From D towards DQG, one inequality at a time: cyclic N₃H₃, (4e, 4o)

The model geometry is Cs, with these bond lengths in Å: N1–N2, N2–N3 1.43; N1–N3 1.43; N1–H1, N3–H3 1.02; N2–H2 1.02. Angles: H2–N2–N1 106°, H1–N1–N2 105°. Dihedrals: N3–N2–N1–H1 −105°, H2–N2–N1–N3 about −100°. H is the Coulomb Hamiltonian of 4 electrons in the 4 natural orbitals of a ¹A′ CASSCF/cc-pVDZ solution, with 10 inner orbitals (7 a′, 3 a″) kept full. This finite model is defined by its integrals in double precision, and its lower bounds say nothing about the continuum.

Orbitals (Cs labels; main atomic weights):
1 (a′): σ(N1–H1, N3–H3); N1/N3 2p 57%, H1/H3 1s 34%
2 (a″): σ(N1–H1, N3–H3); N1/N3 2p 56%, H1/H3 1s 38%
3 (a′): σ*(N1–H1, N3–H3); H1/H3 1s 57%, N1/N3 2p 23%
4 (a″): σ*(N1–H1, N3–H3); H1/H3 1s 56%, N1/N3 2p 29%

The determinant Φ with occupations |2200⟩ lies at −164.9619 hartree. E is H's lowest singlet eigenvalue, in millihartree (mEh) from there, and −E will be called the correlation energy. Starting from the D lower bound, how much does each short violated inequality of type Q or G buy?

Energy bounds are rounded outwards (lower ones down, upper ones up). The gaps and percentages that follow come from the printed numbers.

⟨H⟩ is linear in the one- and two-electron density matrices (the moments), so its minimum under conditions that every state obeys is a lower bound, here certified in interval arithmetic. The minimizing moments are called the optimum. With annihilators a, occupations n = a†a and their total N, ⟨B†B⟩ ≥ 0 for any linear combination B of monomials aa (D), a†a† (Q) or a†a (G). The moments are spin-invariant, and obey the sum rules ⟨X(N − 4)⟩ = ⟨XS_z⟩ = 0 for X = 1 or a†a.

Full CI (12 ¹A′ functions) gives a state Ψ with the leading weights |2200⟩ 0.9797, |1111⟩ 0.0100, |2002⟩ 0.0032, |2020⟩ 0.0027, |0220⟩ 0.0025, |0202⟩ 0.0018 and occupations 1.981, 1.978, 0.021, 0.020. Ψ proves E ≤ −39.4988 and is numerically exact, so a lower bound's gap to that is its own slack. D gives E ≥ −907.2, a gap of 2197% of the correlation energy, and DQG gives E ≥ −39.5159 (0.043%, in 0.03 s). Each step below finds a few monomials that expose a violation in the last optimum, imposes the condition on all their combinations (a small block of its matrix), and minimizes again. Progress is given as a share of the way from D to DQG. Moments are uncertified, and those of the D optimum include the occupations 1.998, 1.997, 0.002, 0.003.

Step 1. The optimum violates G on orbitals 1, 2 [σ(N1–H1, N3–H3)]. Take B₁ = a†₂↓a₁↓ and B₂ = a†₁↑a₂↑.
rounded mean of | Ψ | D
B₁†B₁ = n₁↓(1−n₂↓) = n₁↓ − n₁↓n₂↓ | 0.011 | 0.001
B₂†B₂ = (1−n₁↑)n₂↑ = n₂↑ − n₁↑n₂↑ | 0.009 | 0.000
B₁†B₂ = a†₁↓a₂↓a†₁↑a₂↑ = a†₁↑a†₁↓a₂↓a₂↑ | 0.005 | −1.497
In the last column B₂ has a mean square of about zero, which by Cauchy–Schwarz leaves no room for such a cross term. For B = B₁ + B₂, ⟨B†B⟩ = 0.001 + 0.000 − 2×1.497 = −2.993, against 0.030 in Ψ. Then E ≥ −274.3, up by 632.9, and 73% of the way.

Step 2. The optimum violates G on orbital 1 [σ(N1–H1, N3–H3)]. For B = a†₁↑a₁↓, B†B = (1−n₁↑)n₁↓ = n₁↓ − n₁↑n₁↓ has the mean 0.005 in Ψ, but −0.494 in that optimum. Then E ≥ −67.0, up by 207.3, and 97% of the way.

Step 3. The optimum violates G on orbitals 1, 2 [σ(N1–H1, N3–H3)] and 4 [σ*(N1–H1, N3–H3)]. Take B₁ = a†₁↑a₄↓ and B₂ = a†₂↑a₁↓.
rounded mean of | Ψ | after step 2
B₁†B₁ = (1−n₁↑)n₄↓ = n₄↓ − n₁↑n₄↓ | 0.005 | 0.016
B₂†B₂ = n₁↓(1−n₂↑) = n₁↓ − n₁↓n₂↑ | 0.006 | 0.007
B₁†B₂ = a†₄↓a₁↑a†₂↑a₁↓ = −a†₂↑a†₄↓a₁↓a₁↑ | 0.000 | 0.043
In the last column the cross term's size exceeds the Cauchy–Schwarz limit √(0.016×0.007) = 0.011. For B = B₁ − B₂, ⟨B†B⟩ = 0.016 + 0.007 − 2×0.043 = −0.063, against 0.011 in Ψ. Then E ≥ −66.1, up by 0.9, and 97% of the way.

Step 4. The optimum violates G on orbitals 2 [σ(N1–H1, N3–H3)] and 4 [σ*(N1–H1, N3–H3)]. Take B₁ = a†₂↑a₄↓ and B₂ = a†₂↑a₂↓.
rounded mean of | Ψ | after step 3
B₁†B₁ = (1−n₂↑)n₄↓ = n₄↓ − n₂↑n₄↓ | 0.005 | 0.012
B₂†B₂ = (1−n₂↑)n₂↓ = n₂↓ − n₂↑n₂↓ | 0.005 | −0.002
B₁†B₂ = (1 − n₂↑)a†₄↓a₂↓ | 0.000 | −0.032
The last column's −0.002 for B₂ is already impossible, and the cross term makes it worse. For B = B₁ + B₂, ⟨B†B⟩ = 0.012 − 0.002 − 2×0.032 = −0.054, against 0.010 in Ψ. Then E ≥ −64.8, up by 1.3, and 97% of the way.

Step 5. The optimum violates G on orbitals 3, 4 [σ*(N1–H1, N3–H3)]. Take B₁ = a†₄↑a₃↓ and B₂ = a†₃↑a₄↓.
rounded mean of | Ψ | after step 4
B₁†B₁ = n₃↓(1−n₄↑) = n₃↓ − n₃↓n₄↑ | 0.005 | 0.001
B₂†B₂ = (1−n₃↑)n₄↓ = n₄↓ − n₃↑n₄↓ | 0.005 | −0.001
B₁†B₂ = a†₃↓a₄↑a†₃↑a₄↓ = −a†₃↑a†₃↓a₄↓a₄↑ | −0.005 | −0.011
The last column's −0.001 for B₂ is already impossible, and the cross term makes it worse. For B = B₁ + B₂, ⟨B†B⟩ = 0.001 − 0.001 − 2×0.011 = −0.022, against 0.000 in Ψ. Then E ≥ −59.3, up by 5.5, and 98% of the way.

Step 6. The optimum violates G on orbitals 1 [σ(N1–H1, N3–H3)] and 3 [σ*(N1–H1, N3–H3)]. Take B₁ = a†₃↓a₁↓ and B₂ = a†₁↑a₃↑.
rounded mean of | Ψ | after step 5
B₁†B₁ = n₁↓(1−n₃↓) = n₁↓ − n₁↓n₃↓ | 0.986 | 0.970
B₂†B₂ = (1−n₁↑)n₃↑ = n₃↑ − n₁↑n₃↑ | 0.005 | 0.003
B₁†B₂ = a†₁↓a₃↓a†₁↑a₃↑ = a†₁↑a†₁↓a₃↓a₃↑ | −0.050 | −0.120
In the last column the cross term's size exceeds the Cauchy–Schwarz limit √(0.970×0.003) = 0.054. For B = B₁ + 6B₂, ⟨B†B⟩ = 0.970 + 36×0.003 − 12×0.120 = −0.362, against 0.566 in Ψ. Then E ≥ −57.3, up by 2.0, and 98% of the way.

Step 7. The optimum violates G on orbitals 1, 2 [σ(N1–H1, N3–H3)] and 3 [σ*(N1–H1, N3–H3)]. Take B₁ = a†₂↑a₃↓ and B₂ = a†₁↑a₂↓.
rounded mean of | Ψ | after step 6
B₁†B₁ = (1−n₂↑)n₃↓ = n₃↓ − n₂↑n₃↓ | 0.006 | 0.012
B₂†B₂ = (1−n₁↑)n₂↓ = n₂↓ − n₁↑n₂↓ | 0.004 | 0.006
B₁†B₂ = a†₃↓a₂↑a†₁↑a₂↓ = −a†₁↑a†₃↓a₂↓a₂↑ | 0.000 | −0.026
In the last column the cross term's size exceeds the Cauchy–Schwarz limit √(0.012×0.006) = 0.008. For B = B₁ + B₂, ⟨B†B⟩ = 0.012 + 0.006 − 2×0.026 = −0.034, against 0.010 in Ψ. Then E ≥ −57.3, with no visible gain.

Step 8. The optimum violates G on orbitals 1, 2 [σ(N1–H1, N3–H3)] and 3, 4 [σ*(N1–H1, N3–H3)]. Take B₁ = a†₃↓a₁↓, B₂ = a†₄↓a₂↓ and B₃ = a†₂↑a₄↑.
rounded mean of | Ψ | after step 7
B₁†B₁ = n₁↓(1−n₃↓) = n₁↓ − n₁↓n₃↓ | 0.986 | 0.981
B₂†B₂ = n₂↓(1−n₄↓) = n₂↓ − n₂↓n₄↓ | 0.985 | 0.979
B₃†B₃ = (1−n₂↑)n₄↑ = n₄↑ − n₂↑n₄↑ | 0.006 | 0.012
B₁†B₂ = a†₁↓a₃↓a†₄↓a₂↓ = −a†₁↓a†₄↓a₃↓a₂↓ | −0.006 | −0.007
B₁†B₃ = a†₁↓a₃↓a†₂↑a₄↑ = a†₁↓a†₂↑a₄↑a₃↓ | 0.053 | 0.101
B₂†B₃ = a†₂↓a₄↓a†₂↑a₄↑ = a†₂↑a†₂↓a₄↓a₄↑ | −0.056 | −0.111
For B = B₁ − B₂ − 7B₃, the last column gives ⟨B†B⟩ = 0.981 + 0.979 + 49×0.012 + 2×0.007 − 14×0.101 − 14×0.111 = −0.406, against 0.751 in Ψ. Then E ≥ −55.1, up by 2.2, and 98% of the way.

Step 9. The optimum violates Q on orbitals 1, 2 [σ(N1–H1, N3–H3)] and 3 [σ*(N1–H1, N3–H3)]. Take B₁ = a†₃↑a†₃↓, B₂ = a†₂↑a†₂↓ and B₃ = a†₁↑a†₁↓.
rounded mean of | Ψ | after step 8
B₁†B₁ = (1−n₃↑)(1−n₃↓) = 1 − n₃↑ − n₃↓ + n₃↑n₃↓ | 0.985 | 0.978
B₂†B₂ = (1−n₂↑)(1−n₂↓) = 1 − n₂↑ − n₂↓ + n₂↑n₂↓ | 0.006 | 0.018
B₃†B₃ = (1−n₁↑)(1−n₁↓) = 1 − n₁↑ − n₁↓ + n₁↑n₁↓ | 0.004 | 0.014
B₁†B₂ = a₃↓a₃↑a†₂↑a†₂↓ = a†₂↑a†₂↓a₃↓a₃↑ | −0.052 | −0.042
B₁†B₃ = a₃↓a₃↑a†₁↑a†₁↓ = a†₁↑a†₁↓a₃↓a₃↑ | −0.050 | −0.093
B₂†B₃ = a₂↓a₂↑a†₁↑a†₁↓ = a†₁↑a†₁↓a₂↓a₂↑ | 0.005 | −0.014
For B = B₁ + 4B₂ + 6B₃, the last column gives ⟨B†B⟩ = 0.978 + 16×0.018 + 36×0.014 − 8×0.042 − 12×0.093 − 48×0.014 = −0.354, against 0.449 in Ψ. Then E ≥ −54.1, up by 1.0, and 98% of the way.

Step 10. The optimum violates Q on orbitals 1, 2 [σ(N1–H1, N3–H3)] and 3, 4 [σ*(N1–H1, N3–H3)]. Take B₁ = a†₃↑a†₄↓ and B₂ = a†₁↑a†₂↓.
rounded mean of | Ψ | after step 9
B₁†B₁ = (1−n₃↑)(1−n₄↓) = 1 − n₃↑ − n₄↓ + n₃↑n₄↓ | 0.985 | 0.978
B₂†B₂ = (1−n₁↑)(1−n₂↓) = 1 − n₁↑ − n₂↓ + n₁↑n₂↓ | 0.005 | 0.005
B₁†B₂ = a₄↓a₃↑a†₁↑a†₂↓ = a†₁↑a†₂↓a₄↓a₃↑ | 0.053 | 0.101
In the last column the cross term's size exceeds the Cauchy–Schwarz limit √(0.978×0.005) = 0.070. For B = B₁ − 7B₂, ⟨B†B⟩ = 0.978 + 49×0.005 − 14×0.101 = −0.191, against 0.488 in Ψ. Then E ≥ −53.4, up by 0.7, and 98% of the way.

Some later steps, taken in the same way:
step | type | the block's lowest eigenvalue | E ≥ | of the way | gap over −E
15 | G | −0.0040 | −50.9 | 99% | 29%
20 | G | −0.0016 | −49.2 | 99% | 25%
30 | Q | −0.00050 | −48.3 | 99% | 22%
38 | G | −0.000004 | −48.1 | 99.0% | 22%

At step 10, withdrawing the block of step 1, 2, 3, 4, 5, 6, 7, 8, 9 or 10 would cost under 0.1, 0.5, 2.4, 1.0, 6.3, under 0.1, 0.1, 2.8, 1.5 or 0.7 mEh. After step 38 the search finds nothing more to add. After step 38, the whole matrices still have an eigenvalue of −0.0056 in Q and −0.026 in G.